Is there a bond in the 10mπ state of CH⁶⁺?

An electron in ℝ³ has H = −½Δ − 6/r_A − 1/r_B in atomic units, with A and B fixed R apart. In ξ = (r_A+r_B)/R and η = (r_B−r_A)/R, the level that becomes 10m in the united atom, 10mπ, has axial angular momentum m = 1, no node in ξ and 8 nodes in η. With its energy E(R), does W = E + 6/R have a well, or dip under its limit at infinite R?

Bounds are rounded outwards (lower ones down, upper ones up), with the well's depth rounded down and distances after "good to" up. The percentage comes from the printed numbers.

The levels 2pπ, 3dπ, … differ only in η nodes and never cross. At large R the first 8 go to A's n = 2 to 9, so 10mπ ends at −9/50 on A, with n = 10 and parabolic numbers n₁ = 0, n₂ = 8. There W ≈ −9/50 + 5/R − 20/R² − 2375/(6R³) (uncertified), which repels at long range through the charges 1 and 5 of the fragments.

With E = −2p²/R², 2r_Ar_B(H−E) is the sum of X = −∂(ξ²−1)∂ + 1/(ξ²−1) + p²(ξ²−1) − 7Rξ on ξ > 1 and Y = −∂(1−η²)∂ + 1/(1−η²) + p²(1−η²) − 5Rη on |η| < 1. X's lowest eigenvalue α and Y's ninth β grow with p and cancel at the level, so 10mπ lies above a trial energy exactly when α + β > 0 there. On Laguerre and Legendre series, X and Y are diagonal plus a sum of squares. Dropping the squares beyond a cut gives exact floors under α and β, and zeroing the coefficients beyond it gives ceilings.
An uncertified scan of the curve suggests three distances, and their energies the trial value W = −0.1251, where p² = 3R + 0.06255R²:
R = 40, p² ≈ 220.08: α ≥ −241 and β ≥ 248, so α + β ≥ 7.
R = 50, p² ≈ 306.38: α ≤ −300.56 and β ≤ 300.54, so α + β ≤ −0.02.
R = 60, p² ≈ 405.18: α ≥ −360.786 and β ≥ 360.807, so α + β ≥ 0.021.
So W is under −0.1251 at 50 but above it at 40 and 60, and has a minimum between. Shorter cuts at N Laguerre and L Legendre terms show how many that takes:
N | L | W(40) ≥ | W(50) ≤ | W(60) ≥ | well? | time
2 | 16 | −0.28578 | −0.08491 | −0.97176 | undecided | 10 ms
2 | 18 | −0.17781 | −0.10043 | −0.59693 | undecided | 10 ms
2 | 20 | −0.13393 | −0.11477 | −0.41468 | undecided | 20 ms
2 | 23 | −0.12669 | −0.12486 | −0.18225 | undecided | 20 ms
3 | 26 | −0.11402 | −0.12516 | −0.12517 | undecided | 20 ms
4 | 26 | −0.11386 | −0.12517 | −0.12506 | yes | 20 ms

Closer triples narrow it. W(48) is at least 0.00033 under W(46) and 4.7×10⁻⁵ under W(50). W(46.6) is at least 3.6×10⁻⁶ under W(46.4) and 3.1×10⁻⁶ under W(46.8). W(46.56) is at least 1.3×10⁻⁸ under W(46.54) and 5.6×10⁻⁸ under W(46.58). So a minimum lies within 0.02 of 46.56, where W ≤ −0.125256.

Here are more enclosures along 10mπ. The kinetic energy T, and W's slope, which the virial theorem gives as −(W+T)/R from unrounded values, are uncertified.
R | E | W + 9/50 | T | slope
28 | [−0.2937, −0.2936] | [0.1005, 0.1007] | 0.237 | −0.0056
37 | [−0.2701, −0.2700] | [0.0720, 0.0722] | 0.184 | −0.0021
48 | [−0.25023, −0.25022] | [0.05477, 0.05478] | 0.124 | 2.6×10⁻⁵
58 | [−0.22852, −0.22851] | [0.05492, 0.05494] | 0.125 | 8.1×10⁻⁶
74 | [−0.20609, −0.20608] | [0.05499, 0.05501] | 0.125 | 1.5×10⁻⁶
85.3 | [−0.19534, −0.19533] | [0.05499, 0.05501] | 0.125 | 4.6×10⁻⁷
120 | [−0.1900, −0.1899] | [0.0400, 0.0401] | 0.178 | −0.00032

To cover the gaps between these points, note that the product RE falls as R grows, with slope −T. So a floor under E at R keeps W ≥ −0.1255 inwards as far as (RE + 6)/(−0.1255):
E(85.3) ≥ −0.19534 gives RW ≥ −10.662502, good to 84.97.
E(84.97) ≥ −0.19561 gives RW ≥ −10.6209817, good to 84.63.
E(84.63) ≥ −0.1959 gives RW ≥ −10.579017, good to 84.3.
E(84.3) ≥ −0.19618 gives RW ≥ −10.537974, good to 83.97.
E(83.97) ≥ −0.19645 gives RW ≥ −10.4959065, good to 83.64.
E(83.64) ≥ −0.19674 gives RW ≥ −10.4553336, good to 83.31.
E(83.31) ≥ −0.19702 gives RW ≥ −10.4137362, good to 82.98.
E(82.98) ≥ −0.19731 gives RW ≥ −10.3727838, good to 82.66.
E(82.66) ≥ −0.19759 gives RW ≥ −10.3327894, good to 82.34.
E(82.34) ≥ −0.19787 gives RW ≥ −10.2926158, good to 82.02.
In all, 204 steps reach 0, the shortest 0.088 long at R = 46.9. W ≥ −0.1253 takes 444 steps (7.7 s). W ≥ −0.125263 takes 767 steps (17 s).

So the least W for R ≤ 85.3 is in [−0.125263, −0.125256], a gap of 2.7% of the depth 0.000260 that comes next. Leaving the well outwards costs at least 0.000260 hartree, as W(85.3) ≥ −0.124996. Its bottom is at least 0.054 above −9/50, so this well is only metastable.